Exactly solvable pieces for the SU(3) Heisenberg model on an eight-coordinated hexagonal net, J = (1/3, 1)

SU(3) spins, each with three colours, sit on an infinite eight-coordinated hexagonal net. Its 3D cell has three sites (A1 to A3), and A2(2,1,0) is A2 shifted by (2,1,0) cells. Each cell's twelve bonds form two symmetry classes:
class 1, J₁ = 1/3: A1–A2, A1–A2(2,1,0), A1–A3(0,0,1), A1–A3(1,−1,1), A2–A3, A2–A3(−1,−2,0) (making separate nets)
class 2, J₂ = 1: A1–A1(0,1,0), A1–A1(1,1,0), A2–A2(1,0,0), A2–A2(0,1,0), A3–A3(1,0,0), A3–A3(1,1,0) (making sheets)
H = Σ J Pᵢⱼ counts each bond once, and Pᵢⱼ swaps two sites' colours. Bound the ground-state energy per site, e.

Decimal bounds are rounded outwards (lower ones down, upper ones up). Gaps and percentages come from the printed numbers.

Let pₖ be the mean of ⟨P⟩ over class k. The classes have 2 and 2 bonds per site, so e = (2/3)p₁ + 2p₂. An operator inequality on a small piece, averaged over its symmetry copies, constrains p₁ and p₂ in any state. Minimizing e under such constraints gives a lower bound. A piece's sites are numbered as listed. The sum C of all swaps within a set equals Σ (column − row) over the boxes of its Young diagram, which has at most three rows, and subsets' diagrams combine by the Littlewood–Richardson rule. Diagrams are given by row lengths, in the order of the C terms.

Single bonds allow −1 ≤ p₁, p₂ ≤ 1, so e ≥ −8/3, with the optimum p = (−1, −1).

Stars.
(a) On the four-arm star {A1, A1(0,1,0), A1(0,−1,0), A1(1,1,0), A1(−1,−1,0)}, P₁₂+P₁₃+P₁₄+P₁₅ = C(1…5) − C(2…5) has minimum −2, at [2,2,1] [2,2] (C = −2, 0) and [3,1,1] [3,1] (C = 0, 2), and next −1, at [4,1] [4] (C = 5, 6). Its four bonds of class 2 give 4p₂ ≥ −2, which the last optimum's −4 violates.
(b) On the eight-arm star {A1, A2, A1(0,1,0), A1(0,−1,0), A3(0,0,1), A1(1,1,0), A1(−1,−1,0), A2(2,1,0), A3(1,−1,1)}, P₁₂+P₁₃+P₁₄+P₁₅+P₁₆+P₁₇+P₁₈+P₁₉ = C(1…9) − C(2…9) has minimum −2, at [4,4,1] [4,4] (C = 6, 8), [5,3,1] [5,3] (C = 8, 10), [6,2,1] [6,2] (C = 12, 14) and others, and next −1. Its bonds 1–2, 1–5, 1–8, 1–9 (class 1) and 1–3, 1–4, 1–6, 1–7 (class 2) give 4p₁ + 4p₂ ≥ −2, which the last optimum's −8 violates.
By (a) and (b), e = (1/3)(4p₂) + (1/6)(4p₁ + 4p₂) ≥ −2/3 − 1/3 = −1, now at p = (0, −1/2).

Complete multipartite pieces.
(c) On the square {A1, A1(1,0,0), A1(0,−1,0), A1(1,1,0)} (opposite corners first), P₁₃+P₁₄+P₂₃+P₂₄ = C(1…4) − C(3,4) − C(1,2) has minimum −2, at [2,1,1] [2] [1,1] (C = −2, 1, −1) and [2,2] [2] [2] (C = 0, 1, 1), up to swapping like groups of sites, and next 0, for example at [2,1,1] [1,1] [1,1] (C = −2, −1, −1). Its four bonds of class 2 give 4p₂ ≥ −2, which the last optimum's −2 just meets.
They gain nothing, as p = (0, −1/2) still satisfies both inequalities kept for these pieces. The other is 2p₁ + 2p₂ ≥ −2, from equal weights on the square {A1, A2(1,0,0), A2, A1(−1,−1,0)} (opposite corners first).

Trial states give upper bounds.
A group of n sites, antisymmetrized in n colours, has P = −1 inside. Between groups of n and m sites with s colours in common, ⟨P⟩ = s/(nm).
Colour {A1, A1(−1,0,0), A1(0,1,0)} with 1,2,3, {A2, A2(−1,0,0), A2(0,1,0)} with 1,2,3 and {A3, A3(−1,0,0), A3(0,1,0)} with 1,2,3, and repeat by (1,2,0), (1,1,−1) and (1,−1,0). Then p₁ = 1/3 and p₂ = (6 × (−1) + 12 × 1/3)/18 = −1/9, so e ≤ 0.
Random colours have e = 8/9, and the trial state gains 8/9 on that.

Each row keeps the pieces above it, except in the last column. Gaps run from the exact fractions above to the 0 of the trial state, relative to that gain.
pieces added | inequalities kept for these pieces (the strongest for each left side) | e ≥ | gap | e ≥ from these and single bonds
single bonds | 4 | −2.6667 | 300% | −2.6667
stars | 7 | −1.0000 | 113% | −1.0000
complete multipartite pieces | 2 | −1.0000 | 113% | −1.3334
The last column also rests on:
  for complete multipartite pieces, e = (1/3)(4p₂) + (1/3)(2p₁ + 2p₂) ≥ −2/3 − 2/3 = −4/3
Of the inequalities kept in all rows together, five aren't printed above, as no bound in the table needs them.

So −1.0000 ≤ e ≤ 0.0000. The trial state leaves slack 14/9 in (a) and 26/9 in (b). Multiplied by 1/3 and 1/6, that is 52% and 48% of the gap of 1. With e ≤ 0, single bonds and the lettered inequalities force p₁ ≥ −0.750; −0.500 ≤ p₂ ≤ 0.250.

With unweighted pieces alone, the bound depends on the number of colours as follows:
colours | inequalities that decide | e ≥
2 | 4p₂ ≥ −1 (four-arm star); 4p₁ + 4p₂ ≥ −1 (eight-arm star) | −1/2
3 | 4p₂ ≥ −2 (four-arm star); 4p₁ + 4p₂ ≥ −2 (eight-arm star) | −1
4 | 4p₂ ≥ −3 (four-arm star); 4p₁ + 4p₂ ≥ −3 (eight-arm star) | −3/2
5 | p₂ ≥ −1 (bond); 4p₁ + 4p₂ ≥ −4 (eight-arm star) | −2
6 | p₂ ≥ −1 (bond); 4p₁ + 4p₂ ≥ −5 (eight-arm star) | −13/6
8 | p₂ ≥ −1 (bond); 4p₁ + 4p₂ ≥ −7 (eight-arm star) | −5/2